Frustrating spins 1/2 on a 10-site fragment of the face-centred cubic lattice

All 10 sites have spin s = 1/2. H = Σ J Sᵢ·Sⱼ over 19 bonds:
J = 1 on 1–5, 1–6, 2–5, 2–6, 3–5, 4–5, 5–9, 5–10, 6–7, 6–8, 6–9, 6–10
J = x on 1–2, 1–3, 2–8, 3–9, 5–6, 8–10, 9–10
As x rises from 0, bound the first point x* at which the ground state's total spin changes.

Bounds are rounded outwards (lower ones down, upper ones up), and the intercepts and slopes of the states' lines are rounded up. Percentages come from the printed bounds.

Write H = A + xB. For x ≤ 0, Lieb–Mattis applies to the sublattices {1,2,3,4,7,8,9,10} and {5,6}, of spins 8×1/2 = 4 and 2×1/2 = 1, so S = 3. Let E be the lowest energy with S = 3, and F that of the other 5 sectors. Certified diagonalization (<0.1 s) gives, at x = 0:
S | multiplets | energy ≥ | slope ⟨B⟩ ≤
0 | 42 | −2.687 | −0.113
1 | 90 | −3.232 | 0.607
2 | 75 | −3.629 | 1.142
3 | 35 | −3.972 | 1.678
4 | 9 | −0.851 | 1.719
5 | 1 | 2.999 | 1.751

Split B into solvable pieces, with S(…) summing spins:
  0.5 S₁·S(2,3) ≥ −0.5×(1/2)×(1 + 1) = −0.5; likewise S₂·S(1,8), S₉·S(3,10) and S₁₀·S(8,9)
  0.5 S₃·S(1,9) ≥ −0.5×(1/2)×(1 + 1) = −0.5; likewise S₈·S(2,10)
  S₅·S₆ ≥ −(1/2)×(1/2 + 1) = −0.75
Pairs in several pieces get their full J: 2×0.5 = 1 on 1–2, 1–3 (and pairs equivalent by symmetry). So B ≥ −4×0.5 − 2×0.5 − 0.75 = −3.75. By Weyl, F ≥ −3.629 − 3.75x while E's state at x = 0 gives E ≤ −3.971 + 1.678x, so x* ≥ 0.342/5.428 ≥ 0.0630.

E and F are concave, so they lie above their chords and below their states' lines ⟨A⟩ + x⟨B⟩. The spin holds while one of E's lines is under F's chords, and has changed once one of F's lines is under E's chords. A coarse scan first finds the spin changed at x = 0.5, so start there.
x = 0.5: E ≥ −3.143 with line −3.957 + 1.629x, and F ≥ −3.628 (S = 1) with line −2.816 − 1.622x.
  −3.971 + 1.678x minus F's chord is −0.342 at 0 and 0.496 at 0.5, so x* ≥ 0.5×0.342/0.838 ≥ 0.20.
  −2.816 − 1.622x minus E's chord is 1.156 at 0 and −0.484 at 0.5, so x* ≤ 0.5×1.156/1.64 ≤ 0.36.
x = 0.3: E ≥ −3.472 with line −3.967 + 1.655x, and F ≥ −3.455 (S = 2) with line −3.494 + 0.134x.
  [0, 0.3] is safe: at worst, at 0.3, −3.470 < −3.455.
  −3.967 + 1.655x minus F's chord is −0.0155 at 0.3 and 0.4885 at 0.5, so x* ≥ 0.3 + 0.2×0.0155/0.504 ≥ 0.3061.
  −3.494 + 0.134x minus E's chord is 0.0182 at 0.3 and −0.284 at 0.5, so x* ≤ 0.3 + 0.2×0.0182/0.3022 ≤ 0.3121.
x = 0.315: E ≥ −3.4466 with line −3.9671 + 1.6529x, and F ≥ −3.4529 (S = 2) with line −3.485 + 0.1023x.
  −3.9671 + 1.6529x minus F's chord is −0.01623 at 0.3 and 0.0064635 at 0.315, so x* ≥ 0.3 + 0.015×0.01623/0.0226935 ≥ 0.3107.
  −3.485 + 0.1023x minus E's chord is 0.01769 at 0.3 and −0.0061755 at 0.315, so x* ≤ 0.3 + 0.015×0.01769/0.0238655 ≤ 0.3112.

So 0.3107 ≤ x* ≤ 0.3112. The width is 0.16% of the lower end, and Weyl's bound reached 20% of that end. To first order in x, S = 2 would cross at (−3.629 + 3.972)/(1.678 − 1.142) ≈ 0.640. Classical spins start to cant near 0.302. Further diagonalization finds a ground state with S = 2 at x = 0.312; S = 1 at x = 0.5; S = 0 at x = 1, 1.5, 2, 3, 5 and 10.